Two fermions and an impurity in a one-dimensional trap

Two identical fermions A of mass 3 and an atom B of mass 1 move on a continuous line, each in a harmonic trap with ħ = ω = 1. Pairs repel by gδ(x − x′), with g(AB) = 3. E is the second level of odd parity of the internal motion, without the centre of mass's ½.

Bounds are rounded outwards (lower ones down, upper ones up). Gaps come from the printed numbers.

In mass-scaled coordinates this is a plane oscillator, where a pair of reduced mass μ makes a δ line of strength γ = g√μ: 3√(3/4) = 2.5981 for AB. Each ordering fills a wedge of angle φ, with cos²φ = (3/2) × (3/4)/3² = 1/8 (69.295°) for AAB and cos²φ = (3/4) × (3/4)/1² = 9/16 (41.410°) for ABA. Free levels are 2, 4, 4, 6, 6, 6, 8, 8, …, and hard cores on all three pairs give 1 + 180°/41.410° in ABA, so 4 ≤ E ≤ 5.347.

In the free states with (2, 1) and (0, 3) quanta along and across AA, √π V = 2 × 2.5981 × [[0.2119, 0.2250], [0.2250, 0.6904]] ≈ [[1.101, 1.169], [1.169, 3.587]], with eigenvalues 0.638 and 4.050, so first order estimates 4 + 0.638/√π = 4.360.

Weinstein weakens each line by letting it act on only n Hermite modes. With G their free resolvent, each negative eigenvalue of 1/γ + G(ε) is a level lifted above ε. One mode for each line lifts this level by less than 0.01.

Rayleigh–Ritz with polynomials in each wedge's polar coordinates gives upper bounds. Gaps are relative to the shift from 4, about 0.461.
n | trial functions | lower | upper | gap | time
1 | hard cores | 4.00 | 5.35 | 293% | 30 ms
2 | 12 | 4.45 | 4.69 | 52% | 40 ms
4 | 40 | 4.46054 | 4.46073 | 0.041% | 60 ms
8 | 84 | 4.460614 | 4.460625 | 0.0024% | 60 ms
16 | 180 | 4.4606231 | 4.4606248 | 0.00037% | 0.14 s
32 | 288 | 4.46062444 | 4.46062472 | 6.1×10⁻⁵% | 0.31 s
So 4.46062444 ≤ E ≤ 4.46062472.

The same methods enclose the other low levels of this symmetry.
level | free | bounds (lower at n = 8) | all cores hard
lowest | 2 | [3.203483, 3.203528] | 1 + 180°/69.295° ≈ 3.598 in AAB
third | 4 | [5.14154, 5.14172] | 3 + 180°/69.295° ≈ 5.598 in AAB
fourth | 6 | [6.057003, 6.057004] | 1 + 360°/69.295° ≈ 6.195 in AAB
fifth | 6 | [6.401952, 6.401992] | 3 + 180°/41.410° ≈ 7.347 in ABA
sixth | 6 | [7.08977, 7.09025] | 5 + 180°/69.295° ≈ 7.598 in AAB

Scaling all couplings:
g(AB) | lower at n = 16 | upper
0.3 | 4.0378410 | 4.0378411
1.5 | 4.2201675 | 4.2201681
6 | 4.7840990 | 4.7841006
30 | 5.2233791 | 5.2233793